Moment hierarchy for the spin-1/2 Heisenberg model on a modulated face-centred cubic lattice, J = (1, 0.5, 0.2)

Spins 1/2 sit on an infinite face-centred cubic lattice with a periodic pattern of couplings. Its 3D cell has four sites (A1 to A4), and A2(0,1,0) is A2 shifted by (0,1,0) cells. Each cell's 24 bonds form three symmetry classes:
class 1, J₁ = 1: A1–A2(0,1,0), A1–A3(0,1,0), A1–A4, A2–A3, A2–A4(0,−1,0), A3–A4(0,−1,0) (making tetrahedra)
class 2, J₂ = 0.5: A1–A2(0,0,−1), A1–A3(1,0,0), A1–A4(1,0,−1), A2–A3(1,0,1), A2–A4(1,0,0), A3–A4(0,0,−1) (making tetrahedra)
class 3, J₃ = 0.2: A1–A2, A1–A2(0,1,−1), A1–A3, A1–A3(1,1,0), A1–A4(1,0,0), A1–A4(0,0,−1), A2–A3(1,0,0), A2–A3(0,0,1), A2–A4, A2–A4(1,−1,0), A3–A4, A3–A4(0,−1,−1) (making a connected net)
H = Σ J Sᵢ·Sⱼ counts each bond once, with ħ = 1. Bound the ground-state energy per site, e.

Bounds and proved ranges are rounded outwards (lower ends down, upper ends up), and a tiny safety margin can shift even round values. Gaps and percentages come from the printed numbers.

Let c₁, c₂, c₃ be the means of ⟨S·S⟩ over each class. Then e = 1.5 c₁ + 0.75 c₂ + 0.6 c₃. Adding angular momenta shows c₁ + 2c₃ ≥ −3/4 on a triangle (A1, A2, A3), 3c₂ ≥ −3/4 on a triangle (A1, A2(0,0,−1), A3(1,0,0)) and 3c₁ ≥ −3/4 on a triangle (A1, A4, A2(0,1,0)). Multiplying by 0.3, 0.25 and 0.4 and summing gives e ≥ −0.7125.

Any state bounds e from above. These repeat a unit along the given cell vectors, perhaps with commuting or disjoint gates on top, so that interval arithmetic can evaluate them on the infinite lattice.
optimized unit | repeated by | e ≤
four unentangled spins | (1,0,0) (0,1,0) (0,0,1) | −0.2375 + 10⁻⁶
four spins with 24 commuting gates exp(−iθSᶻSᶻ), one a bond, in local axes | (1,0,0) (0,1,0) (0,0,1) | −0.3789
one 16-site cluster | (1,0,0) (0,2,0) (0,1,−2) | −0.3868
one 16-site cluster joined by three 4-site gates | (1,1,1) (1,1,−1) (1,−1,1) | −0.3955

The matrix ⟨P†Q⟩ over any list of operators is positive semidefinite in every state. A ground state averaged over symmetries keeps its energy, so entries can be equated under translations and 24 point operations, and many vanish or coincide by spin symmetries and time reversal. Optimizing over the remaining entries, or moments, is a semidefinite program, whose dual certificate is verified in interval arithmetic. The list is centred on A1, with 1 included, and reach is the sum of an operator's sites' distances from the centre, in bonds. For example, with A1, A4, A2(0,0,−1) as sites 0 to 2, the matrix's real part, summed over components, includes
P \ Q | S₀ | S₁ | S₂ | iS₀×S₁ | iS₀×S₂
S₀ | 3/4 | c₁ | c₂ | −c₁ | −c₂
S₁ | c₁ | 3/4 | ⟨S₁·S₂⟩ | c₁ | 0
S₂ | c₂ | ⟨S₁·S₂⟩ | 3/4 | 0 | c₂
iS₀×S₁ | −c₁ | c₁ | 0 | 3/8 − (1/2)c₁ | (1/2)⟨S₁·S₂⟩
iS₀×S₂ | −c₂ | 0 | c₂ | (1/2)⟨S₁·S₂⟩ | 3/8 − (1/2)c₂

rung | operators added (how many) | moments | e ≥ | relative gap to −0.3955 | uncertified c₁, c₂, c₃ | seconds
1 | Sᵢ to reach 1 (13) | 9 | −0.7126 | 80% | −0.25, −0.25, −0.25 | <0.1
2 | Sᵢ to reach 3 (147) | 106 | −0.7126 | 80% | −0.25, −0.25, −0.25 | 0.2
3 | Sᵢ·Sⱼ on bonds to reach 2 (36) | 172 | −0.5707 | 44% | −0.22, −0.19, −0.17 | 0.3
4 | Sᵢ×Sⱼ on bonds to reach 2 (36) | 275 | −0.4627 | 17% | −0.21, −0.15, −0.07 | 0.4
5 | rank-2 SᵢSⱼ on bonds to reach 2 (36) | 275 | −0.4627 | 17% | −0.21, −0.15, −0.07 | 0.5
6 | products of spins two steps apart to reach 2 (252) | 1345 | −0.4559 | 15% | −0.21, −0.14, −0.05 | 3
7 | Sᵢ×Sⱼ on bonds to reach 4 (216) | 4341 | −0.4535 | 15% | −0.21, −0.14, −0.05 | 41
Rank 2 is the symmetric traceless part of the tensor product, and pairs two steps apart get all three products.

Starting from rung 6's −0.4559, each group of operators is either dropped or extended by one shell, and the extensions' gains were used to choose rung 7:
operators | e ≥ if dropped | next reach (how many) | moments | e ≥ if extended
Sᵢ | −0.4657 | not run | – | –
Sᵢ·Sⱼ on bonds | −0.4560 | 3 (120) | 1953 | −0.4559
Sᵢ×Sⱼ on bonds | −0.4643 | 3 (120) | 2545 | −0.4535
rank-2 SᵢSⱼ on bonds | −0.4559 | 3 (120) | 3137 | −0.4559
products of spins two steps apart | −0.4627 | not run | – | –
Dropping Sᵢ costs most, 0.0098 or 16% of that rung's gap. Of the extensions that were run, that of Sᵢ×Sⱼ on bonds gains most, 0.0024 or 4.0% of that rung's gap. Adding Sᵢ·Sⱼ on bonds gained 0.1419 at first, but only 0.0001 of that is lost by dropping them now.

Rung 7 raises the −0.7125 worked out above to −0.4535, with a separate certificate that isn't printed. So −0.4535 ≤ e ≤ −0.3955, which is 0.1580 to 0.2160 below the unentangled state's −0.2375. Diagonalizing 16 sites with periods (1,1,1) (1,1,−1) (1,−1,1) gives an uncertified −0.4298. Minimizing and maximizing a mean under rung 6 and e ≤ −0.3955 bounds it too.
symmetry-averaged mean | rung 7, uncertified | best trial state | proved range
c₁ | −0.213 | −0.210 | −0.250 to −0.129
c₂ | −0.140 | −0.083 | −0.219 to −0.008
c₃ | −0.049 | −0.031 | −0.139 to 0.049
S·S on A1–A1(1,0,0) (2 steps) | 0.061 | not run | −0.130 to 0.215
S·S on A1–A2(1,0,0) (2 steps) | 0.035 | not run | −0.078 to 0.111
S·S on A1–A2(0,−1,0) (3 steps) | −0.042 | not run | −0.189 to 0.166
S·S on A1–A2(0,0,1) (3 steps) | −0.037 | not run | not run

At other values of J₂, rung 6 and a state with commuting gates, its repeating unit and angles chosen afresh for each row, give these bounds, beside the rung's uncertified means:
J₂ | e ≥ | e ≤ | relative gap | c₁ | c₂ | c₃ | S·S on A1–A1(1,0,0)
−0.1 | −0.3949 | −0.3749 | 5.3% | −0.23 | 0.07 | −0.06 | 0.02
0.1 | −0.3932 | −0.3749 | 4.9% | −0.24 | −0.05 | −0.05 | 0.05
0.3 | −0.4177 | −0.3749 | 11% | −0.22 | −0.11 | −0.05 | 0.07
0.7 | −0.5022 | −0.4063 | 24% | −0.20 | −0.16 | −0.05 | 0.07
0.9 | −0.5538 | −0.4458 | 24% | −0.19 | −0.18 | −0.05 | 0.06
1.3 | −0.6674 | −0.5342 | 25% | −0.17 | −0.20 | −0.04 | 0.05